The Hartree–Fock weight in stannylene, from energy moments

Stannylene, SnH₂, lies in the yz plane, with z pointing from Sn along the bisector of its two equal bonds. It has Sn–H = 1.79 Å and ∠HSnH = 90°. Ĥ is the Coulomb Hamiltonian of 6 electrons (18 more are frozen) in 11 orbitals: 5a₁² 3b₂² 6a₁² of Hartree–Fock (RHF) in def2-TZVP (whose core potential replaces a further 28 electrons, not counted in the labels), and the span of their 8 most occupied MP2 natural virtuals. Its rounded integrals define a finite-basis problem, not the continuum one. Energies are in mEh, with totals counted from E(RHF) = −214.475 Eh. The Fock levels are 5a₁ −611, 3b₂ −406, 6a₁ −321, 3b₁ 90, 4b₂ 249, 7a₁ 379, 8a₁ 442, 4b₁ 527, 9a₁ 537, 2a₂ 586 and 5b₂ 603. Percentages are uncertified weights of vectors in excitations i → a of the RHF determinant (only the largest are listed).

ψ is the lowest of 2361 ¹A₁ states (in C₂v), with energy E₀. Bound w = |⟨Φ|ψ⟩|², for the RHF determinant Φ, from its Lanczos coefficients a_k (diagonal) and b_k, which encode its energy moments, and a sharp floor under the second level. Bounds are rounded outwards. Widths are taken from the printed bounds; other table entries, intermediate steps and diagnostics use unrounded values.

As exceptions, (V/D)², the share of the variance and the share of the slack come from the printed numbers.

The second ¹A₁ level (85% 6a₁² → 3b₁²), rounded down, is β = 255. A verified Cholesky factorization of Ĥ − β plus a rank-one term proves that only ψ lies below it (this step needs the whole matrix, and is not timed below). So w is Φ's whole weight below 255. These are the heaviest excitations in ψ, each with the norm V and mean energy D of its part of ĤΦ, and the first-order weight (V/D)² (all uncertified):
excitation | coupling V | energy D | (V/D)² | weight in ψ
6a₁² → 3b₁² | 42 | 342 | 0.015 | 0.011
3b₂ 6a₁ → 4b₂ 7a₁ | 75 | 893 | 0.0071 | 0.0076
5a₁ 6a₁ → 3b₁² | 48 | 673 | 0.0051 | 0.0060
3b₂² → 4b₂² | 62 | 864 | 0.0051 | 0.0049
6a₁² → 4b₂² | 58 | 690 | 0.0071 | 0.0046

Their V² make up 20% of the variance, b₁² = 290.35². With a₁ = 0, Cantelli's inequality gives w ≥ 255²/(255² + 290.35²) ≈ 0.435. Next, a₂ = 1245.93, so the Ritz values are 622.965 ∓ √(622.965² + 290.35²) = −64.34 and 1310.27. As E₀ is below the first, averaging (Ĥ − 1310.27)² in Φ gives w ≤ (290.35² + 1310.27²)/1374.61² ≈ 0.954 (Gauss). For the other side, the pivots of the Lanczos matrix minus β start from d₁ = −255, with d₂ = 1245.93 − 255 + 290.35²/255 = 1321.5. Closing the chain with a* = β + b₂²/d₂ = 255 + 495.90²/1321.5 = 441.1 makes β an eigenvalue, with the levels −95.5, 255 and 1527.5 (Gauss–Radau) and the lowest eigenvector (1, −0.3288, 0.3039). No spectrum with these moments has less weight below β (Chebyshev–Markov–Stieltjes), so w ≥ 1/(1 + 0.3288² + 0.3039²) ≈ 0.833.

Repeating this for 10 steps (28 ms to find a_k and b_k), the lowest levels also enclose E₀ (Lehmann, Ritz). The last column uses the uncertified w = 0.92521:
k | a_k | b_k | d_k | a* | E₀ ≥ | E₀ ≤ | w ≥ | w ≤ | width/(1 − w)
1 | 0 | 290 | −255 | −76 | −330.6 | 0 | 0.435 | 1 | 7.6
2 | 1246 | 496 | 1322 | 441 | −95.5 | −64.3 | 0.833 | 0.954 | 1.6
3 | 1726 | 892 | 1285 | 874 | −78.8 | −71.4 | 0.901 | 0.939 | 0.51
4 | 2017 | 934 | 1143 | 1019 | −75.7 | −73.5 | 0.917 | 0.932 | 0.20
5 | 2307 | 1194 | 1288 | 1362 | −74.92 | −74.17 | 0.9227 | 0.9286 | 0.079
6 | 2493 | 1146 | 1131 | 1417 | −74.72 | −74.45 | 0.9243 | 0.9268 | 0.033
7 | 2520 | 1161 | 1103 | 1478 | −74.653 | −74.559 | 0.9248 | 0.9260 | 0.016
8 | 2563 | 1259 | 1085 | 1716 | −74.635 | −74.599 | 0.92508 | 0.92551 | 0.0057
9 | 2899 | 1348 | 1182 | 1792 | −74.629 | −74.615 | 0.92515 | 0.92534 | 0.0025
10 | 2940 | 1200 | 1149 | 1508 | −74.6261 | −74.6216 | 0.925189 | 0.925255 | 0.00088

At k = 3, 64% of the slack is in the lower bound, whose spectrum puts 0.054 at 255. The true second level has 0.0064, and the heaviest excited levels have 0.0064 at 256 (85% 6a₁² → 3b₁²), 0.0046 at 327 (54% 3b₂ → 4b₂) and 0.0054 at 544 (32% 5a₁ 6a₁ → 3b₁²), uncertified. Lowering β to 90 or −9 would leave w ≥ 0.822 or 0.508. Knowing E₀ = −74.62 would give Eckart's w ≥ 255/329.62 ≈ 0.773, and Gordon's w ≤ 1/(1 + (74.62/290.35)²) ≈ 0.939, and then [0.910, 0.930] at k = 2, [0.9216, 0.9268] at k = 3 and [0.9243, 0.9259] at k = 4.

Varying Sn–H, with new orbitals each time:
Sn–H | b₁ | a₂ | b₂ | β | w ≥ (Cantelli) | w at k = 2 | w later | heaviest excitation
1.60 Å | 297 | 1365 | 512 | 263 | 0.439 | [0.847, 0.959] | [0.9312, 0.9340] at k = 6 | 1.5% 6a₁² → 3b₁²
1.79 Å | 290 | 1246 | 496 | 255 | 0.435 | [0.833, 0.954] | [0.9243, 0.9268] at k = 6 | 1.1% 6a₁² → 3b₁²
2.10 Å | 278 | 1059 | 489 | 212 | 0.367 | [0.774, 0.943] | [0.9035, 0.9061] at k = 6 | 1.9% 3b₂ 6a₁ → 4b₂ 7a₁

So w falls at each step from 1.60 Å to 2.10 Å.